Sharing the kinetic energy among the terms of the potential 4√r + r

In the continuum in three dimensions, H = −∇² + V(r) (ħ = 1, mass ½), with V(r) = 4√r + r. Bound the lowest level E for ℓ = 0, ℓ = 2 and ℓ = 4 by splitting H into two one-term problems. Errors, in brackets, are relative to the kinetic energy.

Bounds are rounded outwards (lower ones down, upper ones up), and the scaled levels ε are rounded down. Errors come from the printed numbers.

Give each term a share x of T = −∇². The lowest level of a sum is at least the sum of the lowest levels, which by scaling are 4^(4/5) x^(1/5) ε for 4√r and x^(1/3) ε for r. Each ε is the level for coefficients of unit size. It depends on λ, where the centrifugal term is (λ² − ¼)/r². Validated node counts bound ε from below. The best shares make ⟨T⟩ equal in the pieces' own ground states. Next, λ²/r² can have its own shares y, so that a piece's kinetic part is proportional to x(−d²/dr² − 1/(4r²)) + yλ²/r², and its own λ is λ√(y/x). The best y make the pieces agree on ⟨1/r²⟩ too. Moments are uncertified, as is a piece's slack, which is its energy in the true state minus its lowest level. Errors are measured from the middle of the true level's interval.

For ℓ = 0, λ = 0.5, and the true level has 6.748129 < E < 6.748130, ⟨T⟩ ≈ 1.57 and ⟨1/r²⟩ ≈ 2.34. With ε = 1.83339 and 2.3381, equal shares give 4.8383 + 1.8558, or E ≥ 6.694 (3.4%), and ⟨T⟩ ≈ 1.94 and 1.24. Shares 0.65 and 0.35 give 5.09901 + 1.64773, or E ≥ 6.7467 (0.091%), with ⟨T⟩ ≈ 1.57 and 1.57, and ⟨1/r²⟩ ≈ 2.39 and 2.26. With both kinds of share:
term | x | y | own λ | ε | level | ⟨1/r²⟩ | share of slack
4√r | 0.64 | 0.673 | 0.51273 | 1.84047 | 5.102849 | 2.34 | 39%
r | 0.36 | 0.327 | 0.47653 | 2.31163 | 1.644444 | 2.34 | 61%
This sums to E ≥ 6.74729 (0.053%), so y removes 41% of the error. The radial function exp(−½(r/b)²) has ⟨H⟩ ≈ 1.5/b² + 4.1482√b + 1.12838b. At b = 0.976 that is 1.5747 + 4.0981 + 1.1013, so E ≤ 6.775 (1.7%). The radial function exp(−½(r/b)^1.7) has ⟨H⟩ ≈ 1.109878/b² + 4.450186√b + 1.3065486b. At b = 0.841 that is 1.569218 + 4.081090 + 1.098807, so E ≤ 6.74912 (0.063%).

For ℓ = 2, λ = 2.5, and the true level has 10.407265 < E < 10.407266, ⟨T⟩ ≈ 2.51 and ⟨1/r²⟩ ≈ 0.301. With ε = 2.65756 and 4.24818, equal shares give 7.0133 + 3.3718, or E ≥ 10.385 (0.89%), and ⟨T⟩ ≈ 2.81 and 2.25. Shares 0.575 and 0.425 give 7.21215 + 3.19398, or E ≥ 10.4061 (0.046%), with ⟨T⟩ ≈ 2.51 and 2.51, and ⟨1/r²⟩ ≈ 0.304 and 0.297. With both kinds of share:
term | x | y | own λ | ε | level | ⟨1/r²⟩
4√r | 0.54 | 0.587 | 2.6065 | 2.69155 | 7.213220 | 0.301
r | 0.46 | 0.413 | 2.3688 | 4.13737 | 3.193819 | 0.301
This sums to E ≥ 10.40703 (0.0094%), so y removes 80% of the error. The radial function r² exp(−½(r/b)^1.7) has ⟨H⟩ ≈ 2.2780608/b² + 5.9119636√b + 2.2330846b. At b = 0.953 that is 2.5083002 + 5.7713605 + 2.1281296, so E ≤ 10.40780 (0.021%).

For ℓ = 4, λ = 4.5, and the true level has 13.082972 < E < 13.082973, ⟨T⟩ ≈ 3.22 and ⟨1/r²⟩ ≈ 0.134. With ε = 3.21233 and 5.79442, equal shares give 8.47739 + 4.59903, or E ≥ 13.0764 (0.20%), and ⟨T⟩ ≈ 3.39 and 3.07. Shares 0.534 and 0.466 give 8.589668 + 4.492333, or E ≥ 13.08200 (0.030%), with ⟨T⟩ ≈ 3.22 and 3.21, and ⟨1/r²⟩ ≈ 0.135 and 0.133. With both kinds of share:
term | x | y | own λ | ε | level | ⟨1/r²⟩
4√r | 0.5 | 0.541 | 4.6809 | 3.25577 | 8.592029 | 0.134
r | 0.5 | 0.459 | 4.3116 | 5.65809 | 4.490829 | 0.134
This sums to E ≥ 13.08285 (0.0038%), so y removes 87% of the error. The radial function r⁴ exp(−½(r/b)^1.7) has ⟨H⟩ ≈ 3.325681/b² + 6.816127√b + 2.944027b. At b = 1.02 that is 3.196541 + 6.883951 + 3.002908, so E ≤ 13.08340 (0.013%).